Error bounds on the double occupancy of C4 in 3-borylpyrrole

3-Borylpyrrole, C₄H₆BN, is the planar ring NH–CH–C(BH₂)–CH–CH, numbered 1 to 5 in that order, with B6 on C3. The ring atoms lie on a circle in the yz plane, with z pointing from its centre to N1 and numbers increasing from +z towards +y, and outside bonds are radial (120° angles within substituents). It has N1–C2 = 1.35, C2–C3 = 1.40, C3–C4 = 1.45, C4–C5 = 1.38, C5–N1 = 1.38, C3–B6 = 1.52, N–H = 1.01, C–H = 1.09 and B–H = 1.19 Å. Ĥ is the Coulomb Hamiltonian of 6 π electrons (36 more are frozen) in 6 orbitals: π₁² π₂² π₃² of Hartree–Fock (RHF) in cc-pVDZ, and the 3 virtual π combinations closest to the STO-3G space. Its rounded integrals define a finite-basis problem, not the continuum one. Energies are in mEh, with totals counted from E(RHF) = −234.093 Eh. The Fock levels are π₁ −576 (51% on N1), π₂ −354 (34% on C3), π₃ −304 (37% on C5), π₄ 195 (61% on B6), π₅ 300 (41% on C5) and π₆ 424 (41% on C3). Percentages are uncertified weights of orbitals on atoms and, below, of vectors in excitations i → a of the RHF determinant (only the largest are listed).

ψ is the lowest of 175 ¹A′ states (in Cs), and A is the double occupancy of C4, n↑n↓ in its atomic π orbital. Operators are projected on these states. Atomic orbitals are the valence STO-3G functions, projected on the active orbitals and Löwdin-orthogonalized. Enclose ⟨A⟩ in ψ from the means E, a and standard deviations σ, Δ of Ĥ, A in trial states φ: configuration interaction truncated by excitation rank. A sharp floor under the second level may be used. Bounds are rounded outwards. Widths are taken from the printed bounds; other table entries, intermediate steps and diagnostics use unrounded values.

As an exception, ratios quoted in the text come from the printed numbers. Bounds on sin θ and the margin after ± are rounded up, and the worst-case cos θ down.

On the ¹A′ states, verified factorizations give A₋ = 0 ≤ A ≤ A₊ = 1. The determinant's Δ² = 0.446² is 22% π₂ → π₅, 15% π₂ → π₆ and 10% π₃ → π₅, and its σ² = 200² is 14% π₃² → π₅², 10% π₂ π₃ → π₅ π₆ and 8.3% π₂² → π₅². The second ¹A′ level (68% π₃ → π₄), rounded down, is β = 234. A verified Cholesky factorization of Ĥ − β plus a rank-one term proves that only ψ lies below it (this step needs the whole matrix, and is not timed below).

Write ψ = φ cos θ + χ sin θ, with χ ⊥ φ. Any admixture of levels above β adds to the spread of φ's energy, so (Temple, Eckart) tan θ ≤ σ/(β − E), which for CISD is 43.61/(234 + 44.9): at worst, sin θ = 0.1545 and cos θ = 0.9879. If B ⪰ 0 has mean b in φ, Cauchy–Schwarz gives ⟨B⟩ ≥ ⟨ψ|B|φ⟩²/b ≥ (b cos θ − Δ sin θ)²/b for a positive bracket (Weinhold). Here a = 0.214 and Δ = 0.4098. For B = A the bracket is 0.214×0.9879 − 0.4098×0.1545 = 0.148, so ⟨A⟩ ≥ 0.148²/0.214 ≈ 0.10. For B = 1 − A the bracket is 0.786×0.9879 − 0.4098×0.1545 = 0.713, so ⟨A⟩ ≤ 1 − 0.713²/0.786 ≈ 0.36. Without Δ, the bound a ± (A₊ − A₋) sin θ = 0.214 ± 0.155 is 1.2 times as wide.

The same steps for each trial state, with the milliseconds taken to find it, give:
φ | dimension | ms | E | σ | a | Δ | sin θ ≤ | lower | upper
RHF | 1 | <0.1 | 0.0 | 200 | 0.274 | 0.446 | 0.649 | A₋ | 0.91
CISD | 55 | 0.4 | −44.9 | 43.6 | 0.214 | 0.410 | 0.155 | 0.10 | 0.36
CISDT | 120 | 1 | −45.1 | 40.3 | 0.213 | 0.410 | 0.143 | 0.10 | 0.35
CISDTQ | 165 | 2 | −46.1 | 2.61 | 0.210 | 0.408 | 0.00933 | 0.202 | 0.218
CISDTQ5 | 174 | 3 | −46.1 | 1.38 | 0.2103 | 0.408 | 0.00492 | 0.2062 | 0.2144

The RHF value, 0.27367, is first excluded by CISDTQ, and CISDTQ5 proves that correlation in this space lowers ⟨A⟩ by 0.0592 to 0.0675. The width at CISDTQ5 is 13% of 0.0634, the distance from RHF's 0.2737 to the uncertified true 0.2103.

Diagonalization (uncertified) gives E₀ = −46.08 and ⟨A⟩ = 0.21028, and locates the slack. For some of the trial states, the table compares the bound on sin θ that an exact E₀ would allow with the true value, and then shows what the error χ is made of and how much it changes ⟨A⟩:
φ | E − E₀ | Eckart's √((E − E₀)/(β − E₀)) | true sin θ | χ | unsigned cosine of χ and (A − a)φ | linear term, sin 2θ ⟨χ, Aφ⟩ | ⟨A⟩ − a
CISD | 1.2 | 0.065 | 0.028 | 74% quadruples | 0.14 | −0.0033 | −0.0033
CISDT | 0.95 | 0.059 | 0.024 | 95% quadruples | 0.15 | −0.0030 | −0.0030
CISDTQ | 0.0026 | 0.0031 | 0.0010 | 79% 5-fold excitations | 0.011 | −9.4×10⁻⁶ | −9.3×10⁻⁶
CISDTQ5 | 0.00060 | 0.0015 | 0.00044 | 98% 6-fold excitations | 0.0050 | −1.8×10⁻⁶ | −1.8×10⁻⁶

At CISDT, the bound on sin θ is 6.0 times the truth: it allows for an error only 280 above E₀, while the root-mean-square excitation is 1650. For CISDT, (A − a)φ is 61% singles and χ mainly quadruples, and taking the two as parallel overstates the linear term 6.7-fold.

With CISDTQ5's sin θ ≤ 0.00492, the same quantity at some other places is bounded too:
place | range | RHF | a | Δ | lower | upper
N1 | [0, 1] | 0.6273 | 0.5983 | 0.490 | 0.5934 | 0.6032
C2 | [0, 1] | 0.2404 | 0.1903 | 0.393 | 0.1864 | 0.1942
C3 | [0, 1] | 0.3021 | 0.2480 | 0.432 | 0.2438 | 0.2524
C5 | [0, 1] | 0.3087 | 0.2441 | 0.430 | 0.2399 | 0.2484
B6 | [0, 1] | 0.008 | 0.0036 | 0.0601 | 0.0030 | 0.0043

This proves the order B6 < C2 < C4 < {C5, C3} < N1.